The ³Y terms of h⁸ with Coulomb repulsion on a sphere: a test of Hund's first rule by pair counting

Eight electrons occupy the 22 states of one l = 5 shell, without spin–orbit coupling. With n_λ the number of pairs of orbital angular momentum λ,
H = 100 n₀ + 24 n₁ + 26 n₂ + n₃ + 4 n₄ − 11 n₅ − 5 n₆ − 16 n₇ − 5 n₈ − 14 n₉ + 21 n₁₀,
scaled and rounded from Coulomb repulsion on a sphere's surface, less its monopole part. Bound E, the lowest of the 37 ³Y terms, and compare it with the term that Hund's rules pick.

Bounds are rounded outwards (lower ones down, upper ones up), the certificate's collected terms down, and the distance to Hund's term up. Gaps and percentages come from the printed numbers.

Hund's term ⁹Q occurs once and contains the determinant with m = 5, 4, 3, 2, 1, 0, −1, −2 up. That has n₁ = 15/11, n₃ = 35/11, n₅ = 5, n₇ ≈ 7.52 and n₉ ≈ 10.93, so, from the unrounded numbers, E(⁹Q) ≈ −292.503.

Minimizing ⟨H⟩ over mean n_λ ≥ 0, under conditions that every state obeys, bounds E from below. Of the 28 pairs, spin 1 makes Y = n₁ + n₃ + n₅ + n₇ + n₉ = S(S + 1)/2 + 3·8·6/8 = 19 triplets. L = 19 fixes X = 2 n₁ + 6 n₂ + 12 n₃ + 20 n₄ + 30 n₅ + 42 n₆ + 56 n₇ + 72 n₈ + 90 n₉ + 110 n₁₀ at 380 + 8·6·30 = 1820. So E ≥ −342.7, at n₇ = 269/17, n₈ = 9 and n₉ = 54/17. The squares of the charge and spin multipoles of rank k ≤ 10 can't be negative: G_k = 8 + 2 Σ R_k n_λ ≥ 0 and G′_k = 24 + 2 (Σ_(λ odd) − 3 Σ_(λ even)) R_k n_λ ≥ 0, with the 6j symbol R_k = 11(−1)^λ{5 5 λ; 5 5 k}. With v particles unpaired (the seniority), the quasi-spin Casimir gives n₀ = (8 − v)(16 − v)/44. The levels divide into 7 with v = 6 and 30 with v = 8, so n₀ ≤ 5/11.

Each step imposes the violated condition that raises the bound most. Only the closest runners-up are named, and bounds come from the unrounded minima.
1. G₂ = 8 + (390 n₀ + 351 n₁ + 277 n₂ + 176 n₃ + 60 n₄ − 55 n₅ − 149 n₆ − 198 n₇ − 174 n₈ − 45 n₉ + 225 n₁₀)/195 is −16.8 there. Imposing G₂ ≥ 0 gives E ≥ −272.4, at n₄ ≈ 3.20, n₅ = 191/58, n₆ ≈ 5.80 and n₉ = 911/58. In its place, G′₆ (which was −7.2) would give −338.6 and G₇ (which was −0.73) would give −341.4.
2. G₄ = 8 + (234 n₀ + 156 n₁ + 36 n₂ − 69 n₃ − 107 n₄ − 60 n₅ + 36 n₆ + 96 n₇ + 36 n₈ − 108 n₉ + 36 n₁₀)/117 is −9.33 there. Imposing G₄ ≥ 0 gives E ≥ −239.5, at n₃ ≈ 3.07, n₆ ≈ 7.77, n₇ ≈ 3.29, n₉ ≈ 12.63 and n₁₀ ≈ 1.23. In its place, G₅ (which was −5.2) would give −265.8 and G′₃ (which was −6.3) would give −269.2.
3. G′₃ = 24 + (2730 n₀ − 728 n₁ + 1232 n₂ − 43 n₃ − 805 n₄ + 420 n₅ − 1036 n₆ + 56 n₇ + 924 n₈ − 420 n₉ − 900 n₁₀)/455 is −7.67 there. Imposing G′₃ ≥ 0 gives E ≥ −237.5, at n₃ ≈ 3.58, n₆ ≈ 6.27, n₇ ≈ 3.20, n₈ ≈ 1.72, n₉ ≈ 12.22 and n₁₀ ≈ 1.01. In its place, G₆ (which was −1.4) would give −238.1.
4. G₆ = 8 + (13260 n₀ + 3978 n₁ − 5066 n₂ − 5032 n₃ + 2040 n₄ + 5015 n₅ − 1271 n₆ − 4878 n₇ + 4614 n₈ − 1665 n₉ + 225 n₁₀)/6630 is −0.11 there. Imposing G₆ ≥ 0 gives E ≥ −237.4, at n₁ ≈ 0.0466, n₃ ≈ 3.53, n₆ ≈ 6.28, n₇ ≈ 3.15, n₈ ≈ 1.75, n₉ ≈ 12.28 and n₁₀ ≈ 0.969.
Now all 20 hold. For a certificate, subtract the conditions with rounded multipliers, collect terms, and give all 28 pairs the lowest coefficient:
H ≥ H − 12.99 G₂ − 5.207 G₄ − 0.06798 G′₃ − 1.142 G₆ + 10.12 (Y − 19) − 0.01194 (X − 1820)
≥ −326.893 + 60.914 n₀ + 3.195 n₁ + 6.562 n₂ + 3.196 n₃ + 4.295 n₄ + 4.169 n₅ + 3.195 n₆ + 3.200 n₇ + 3.196 n₈ + 3.199 n₉ + 3.191 n₁₀
≥ −326.893 + 28·3.191 ≥ −237.6. The unrounded certificate, which isn't printed, proves the stronger −237.4.

The best ³Y vector in 136 determinants, with n_λ ≈ 0.04, 0.57, 0.35, 1.35, 1.01, 2.64, 2.10, 5.00, 3.19, 9.43, 2.31, gives E ≤ −186.9. Its excess of 50.7 over −237.6 comes from the certificate's terms (multiplier times value in the unrounded state), led by 5.207·3.62 for G₄ (37%), 12.99·1.34 for G₂ (34%), 1.142·5.29 for G₆ (12%), 0.978·2.64 for n₅ (5%) and 57.723·0.0394 for n₀ (4%). The linear program (4 ms) leaves a gap of 48% of 105.7, that vector's distance to ⁹Q. For O cubic in the fermion operators, O†O + OO† ≥ 0 has no three-body part. These T1 and T2 conditions (0.2 s) raise the bound to −207.4 (gap 19%).
So 85.1 ≤ E − E(⁹Q) ≤ 105.7, with the lower bound from the run with T1 and T2, whose own certificate isn't printed. The ³Y terms obey Hund's first rule, as is proved from step 1 on.

Lower and upper bounds on the lowest term of each of these types, measured from ⁹Q:
term | how many | linear program | + T1, T2 | at most
³U | 100 | 53.5 | 82.0 | 106.3
³V | 76 | 53.8 | 82.7 | 105.1
³W | 64 | 54.2 | 83.5 | 105.7
³X | 46 | 54.6 | 84.3 | 107.6
³Y | 37 | 55.1 | 85.1 | 105.7
³Z | 24 | 55.7 | 86.0 | 107.9
³(L = 21) | 19 | 56.5 | 87.0 | 106.7
³(L = 22) | 11 | 57.3 | 88.0 | 106.1
³(L = 23) | 8 | 58.3 | 89.2 | 106.8